3-state Potts model on the checkerboard lattice, with J₁, J₂, J₂′ and J₄

The infinite checkerboard lattice consists of the integer points (x, y) with x + y odd, with metric R² = x² + y². Only symmetries that also keep the grid of points with x and y both even count. Each site has one of 3 colours s, and H = Σ J δ(sᵢ, sⱼ), counting each pair once, with couplings labelled by symmetry class.

class | R² | example | pairs per site
1 | 2 | (1,0) to (0,1) | 2
2 | 4 | (−1,0) to (1,0) | 1
2′ | 4 | (0,1) to (2,1) | 1
4 | 10 | (3,0) to (0,1) | 4

Bound the ground-state energy per site, E₀, for (J₁, J₂, J₂′, J₄) = (3, −2, 2, −2), (4, 2, 1, −1), (−6, 1, 2, 1), (−5, 4, −1, 3), (3, 1, 1, 1) and (5, 5, 5, 1).

With spatial averages P = ⟨δ(sᵢ, sⱼ)⟩, the energy per site is E = 2J₁P₁ + J₂P₂ + J₂′P₂′ + 4J₄P₄. An inequality that holds in every state of a small cluster can be averaged over all the cluster's symmetry images. That makes it a linear constraint on these moments in any configuration, periodic or not. Below, a, b, c, … are the values on a cluster's sites, in order, and brackets give the classes of their pairs. Each step adds a constraint that the last optimum violates, and minimizes E again. The steps were picked from a wider search, with the final certificate known.

For (3, −2, 2, −2), E = 6P₁ − 2P₂ + 2P₂′ − 8P₄. Term by term, E ≥ −10 at the moments (P₁, P₂, P₂′, P₄) = (0, 1, 0, 1).
On the triangle a (1,0), b (−2,1), c (1,2) [ac in class 2′; ab, bc in 4], weights 1, −1, 1 give ⟨Σ N²⟩ = 3 + 2P₂′ − 4P₄ ≥ 1, or L₁ = 1 + P₂′ − 2P₄ ≥ 0. Here N is the total weight of the sites of one colour, and 3 integers with a given sum have the least Σ N² when as equal as possible. It was −1 at the last optimum; now linear programming gives E ≥ −8 at (0, 1, 1, 1).
On the triangle a (1,0), b (3,0), c (0,1) [ac in 1; ab in 2; bc in 4], weights 1, −1, 1 give ⟨Σ N²⟩ = 3 + 2P₁ − 2P₂ − 2P₄ ≥ 1, or L₂ = 1 + P₁ − P₂ − P₄ ≥ 0. It was −1; now E ≥ −6 at (0, 0, 1, 1).
On (1,0), (−2,1), (0,1) [ac in 1; bc in 2′; ab in 4], weights 1, −1, 1 give ⟨Σ N²⟩ = 3 + 2P₁ − 2P₂′ − 2P₄ ≥ 1, or L₃ = 1 + P₁ − P₂′ − P₄ ≥ 0. It was −1; now E ≥ −16/3 at (0, 1/3, 1/3, 2/3).
On a (0,−1), b (1,0), c (3,0), d (0,1) [ab, bd in 1; ad, bc in 2; ac, cd in 4], weights 1, 1, −1, 1 give ⟨Σ N²⟩ = 4 + 4P₁ − 4P₄ ≥ 1+1, or L₄ = 1 + 2P₁ − 2P₄ ≥ 0. It was −1/3; now E ≥ −5 at (0, 1/2, 0, 1/2).
On the square a (1,0), b (0,1), c (2,1), d (1,2) [ab, ac, bd, cd in 1; ad, bc in 2′], unit weights give ⟨Σ N²⟩ = 4 + 8P₁ + 4P₂′ ≥ 4+1+1, or L₅ = −1 + 4P₁ + 2P₂′ ≥ 0. It was −1; now E ≥ −19/4 at (1/8, 1/2, 1/4, 5/8).
The certificate is E + 19/4 = (3/2)L₁ + 2L₂ + (3/2)L₄ + (1/4)L₅, in which no term is negative. From above, a search of periodic cells suggests colour 1 at (1,−2), (0,1), (3,2), (0,3); colour 2 at (2,−1), (−1,0), (2,1), (1,4); otherwise colour 3, with periods (4,4), (4,−4) (16-site 2√2×2√2 cell). Per cell 4 of 32, 8 of 16, 4 of 16 and 40 of 64 pairs are alike, which matches the optimum, so E₀ = −19/4.
Relative to the ordering energy (a uniformly random configuration’s energy minus this one’s), −2/3 + 19/4 = 49/12, the gap went 129%, 80%, 31%, 14%, 6.1%, 0, and dropping one constraint reopens it to 31% (L₁), 24% (L₂), 9.2% (L₄) or 6.1% (L₅). For general couplings the multipliers are (J₂′ − J₁ − 2J₄)/2 on L₁, −J₂ on L₂, (J₁ + J₂ − J₂′ − 2J₄)/2 on L₄ and (J₁ + J₂′ + 2J₄)/4 on L₅. Varying J₂ alone, the proof holds for −5 ≤ J₂ ≤ 0. Above 0 the structure is beaten by colour 1 where 3x + y ≡ 1 mod 8; colour 2 for 3; otherwise colour 3 (8-site cell), with moments (1/8, 1/4, 1/4, 5/8).

For (4, 2, 1, −1), E = 8P₁ + 2P₂ + P₂′ − 4P₄. With L₁ to L₅, E ≥ −3/2 at (0, 0, 1/2, 1/2).
On the square a (0,−1), b (−1,0), c (1,0), d (0,1) [ab, ac, bd, cd in 1; ad, bc in 2], unit weights give ⟨Σ N²⟩ = 4 + 8P₁ + 4P₂ ≥ 4+1+1, or L₆ = −1 + 4P₁ + 2P₂ ≥ 0. It was −1; now E ≥ −3/4 at (1/8, 1/4, 1/4, 5/8).
The certificate is E + 3/4 = (1/2)L₁ + (3/2)L₄ + (1/4)L₅ + L₆. Take colour 1 where 3x + y ≡ 1 mod 8; colour 2 for 3; otherwise colour 3 (8-site cell). Per cell 2 of 16, 2 of 8, 2 of 8 and 20 of 32 pairs are alike, which matches the optimum, so E₀ = −3/4.
Relative to the ordering energy, 7/3 + 3/4 = 37/12, the gap went 24%, 0, and dropping one constraint reopens it to 8.1% (L₁), 12% (L₄), 8.1% (L₅) or 24% (L₆). As P₄ = 5/8 − (1/4)L₁ − (1/4)L₄ + (1/8)L₅, any configuration within ε of E₀ has 5/8 − (1/2)ε ≤ P₄ ≤ 5/8 + (1/2)ε.

For (−6, 1, 2, 1), E = −12P₁ + P₂ + 2P₂′ + 4P₄. With L₁ to L₆, E ≥ −12 at (1, 0, 0, 0).
On (1,0), (0,1), (2,1) [ab, ac in 1; bc in 2′], weights −1, 1, 1 give ⟨Σ N²⟩ = 3 − 4P₁ + 2P₂′ ≥ 1, or L₇ = 1 − 2P₁ + P₂′ ≥ 0. It was −1; now E ≥ −10 at (1, 0, 1, 0).
On the sites of L₃, weights 1, 1, −1 give ⟨Σ N²⟩ = 3 − 2P₁ − 2P₂′ + 2P₄ ≥ 1, or L₈ = 1 − P₁ − P₂′ + P₄ ≥ 0. It was −1; now E ≥ −22/3 at (2/3, 0, 1/3, 0).
On (−1,0), (1,0), (0,1) [ac, bc in 1; ab in 2], weights 1, 1, −1 give ⟨Σ N²⟩ = 3 − 4P₁ + 2P₂ ≥ 1, or L₉ = 1 − 2P₁ + P₂ ≥ 0. It was −1/3; now E ≥ −7 at (2/3, 1/3, 1/3, 0).
On the sites of L₄, weights 1, −1, 1, 1 give ⟨Σ N²⟩ = 4 − 4P₁ + 4P₄ ≥ 1+1, or L₁₀ = 1 − 2P₁ + 2P₄ ≥ 0. It was −1/3; now E ≥ −13/2 at (3/4, 1/2, 1/2, 1/4).
The certificate is E + 13/2 = 3L₇ + L₈ + L₉ + (3/2)L₁₀. Take colour 1 where x − y ≡ 1, 3 mod 8; otherwise colour 2 (8-site cell). Per cell 12 of 16, 4 of 8, 4 of 8 and 8 of 32 pairs are alike, which matches the optimum, so E₀ = −13/2.
Relative to the ordering energy, −5/3 + 13/2 = 29/6, the gap went 114%, 72%, 17%, 10%, 0, and dropping one constraint reopens it to 52% (L₇), 10% (L₈), 10% (L₉) or 10% (L₁₀). The simpler choice of colour 1 where x − y ≡ 0 mod 3; colour 2 for 2; otherwise colour 3 (6-site cell) has moments (1/2, 0, 0, 0), so the certificate's nonzero term is L₈ = 1/2, and it lies 1/2 above the lower bound.

For (−5, 4, −1, 3), E = −10P₁ + 4P₂ − P₂′ + 12P₄. With L₁ to L₁₀, E ≥ −11/2 at (1/2, 0, 1/2, 0).
On a (0,−1), b (3,0), c (0,1), d (2,1), e (1,2) [bd, ce, de in 1; ac in 2; cd in 2′; ad, be in a further class 3, with R² = 8; ab, ae, bc in 4], weights 2, 2, 1, −1, 1 give ⟨Σ N²⟩ = 11 − 4P₁ + 4P₂ − 2P₂′ + 16P₄ ≥ 4+4+1, or L₁₁ = 1 − 2P₁ + 2P₂ − P₂′ + 8P₄ ≥ 0. It was −1/2; now E ≥ −5 at (11/20, 1/10, 1/2, 1/20).
The certificate is E + 5 = 2L₉ + 2L₁₀ + L₁₁. Take colour 1 where x − y ≡ 0 mod 3; colour 2 for 2; otherwise colour 3 (6-site cell). Per cell 6 of 12, 0 of 6, 0 of 6 and 0 of 24 pairs are alike, and the moments are (1/2, 0, 0, 0), so E₀ = −5.
Relative to the ordering energy, 5/3 + 5 = 20/3, the gap went 7.5%, 0, and dropping one constraint reopens it to 5.0% (L₉), 10% (L₁₀) or 7.5% (L₁₁). The simpler choice of colour 1 at (1,2); colour 2 at (0,1); otherwise colour 3, with periods (2,2), (2,−2) (4-site √2×√2 cell) has moments (1/4, 0, 0, 1/4), so the certificate's nonzero terms are L₉ = 1/2, L₁₀ = 1 and L₁₁ = 5/2, and it lies 2·(1/2) + 2·1 + 5/2 = 11/2 above the lower bound.

For (3, 1, 1, 1), E = 6P₁ + P₂ + P₂′ + 4P₄. With L₁ to L₁₁, E ≥ 1 at (0, 1/2, 1/2, 0).
The certificate is E − 1 = (1/2)L₅ + (1/2)L₆ + 2P₁ + 4P₄. Take colour 1 at (1,0); colour 2 at (1,2); otherwise colour 3, with periods (2,2), (2,−2) (4-site √2×√2 cell). Per cell 0 of 8, 2 of 4, 2 of 4 and 0 of 16 pairs are alike, which matches the optimum, so E₀ = 1.
Relative to the ordering energy, 4 − 1 = 3, dropping one constraint reopens the gap to 17% (L₅) or 17% (L₆). For general couplings the multipliers are J₂′/2 on L₅, J₂/2 on L₆, 2J₁ − 2J₂ − 2J₂′ on P₁ and 4J₄ on P₄. Varying J₄ alone, the proof holds for J₄ ≥ 0. Below 0 the structure is beaten by colour 1 where y ≡ 0 mod 3; colour 2 for 1; otherwise colour 3 (6-site cell), with moments (0, 1/2, 1/2, 1/2).

For (5, 5, 5, 1), E = 10P₁ + 5P₂ + 5P₂′ + 4P₄. With L₁ to L₁₁, E ≥ 5/2 at (1/4, 0, 0, 0).
On a (1,0), b (−2,1), c (0,1), d (1,2) [ac, cd in 1; ad, bc in 2′; ab, bd in 4], unit weights give ⟨Σ N²⟩ = 4 + 4P₁ + 4P₂′ + 4P₄ ≥ 4+1+1, or L₁₂ = −1 + 2P₁ + 2P₂′ + 2P₄ ≥ 0. It was −1/2; now E ≥ 7/2 at (1/4, 0, 0, 1/4).
The certificate is E − 7/2 = (1/2)L₅ + L₆ + 2L₁₂ + 3P₂. Take colour 1 at (1,2); colour 2 at (0,1); otherwise colour 3, with periods (2,2), (2,−2) (4-site √2×√2 cell). Per cell 2 of 8, 0 of 4, 0 of 4 and 4 of 16 pairs are alike, which matches the optimum, so E₀ = 7/2.
Relative to the ordering energy, 8 − 7/2 = 9/2, the gap went 22%, 0, and dropping one constraint reopens it to 22% (L₆) or 22% (L₁₂). Dropping just L₅ costs nothing. In this structure (0,3) and its periodic copies can each change at no cost, and no two share a term, so the residual entropy is at least (1/4) ln 2 per site.

The searches whose results were kept took 0.3 s.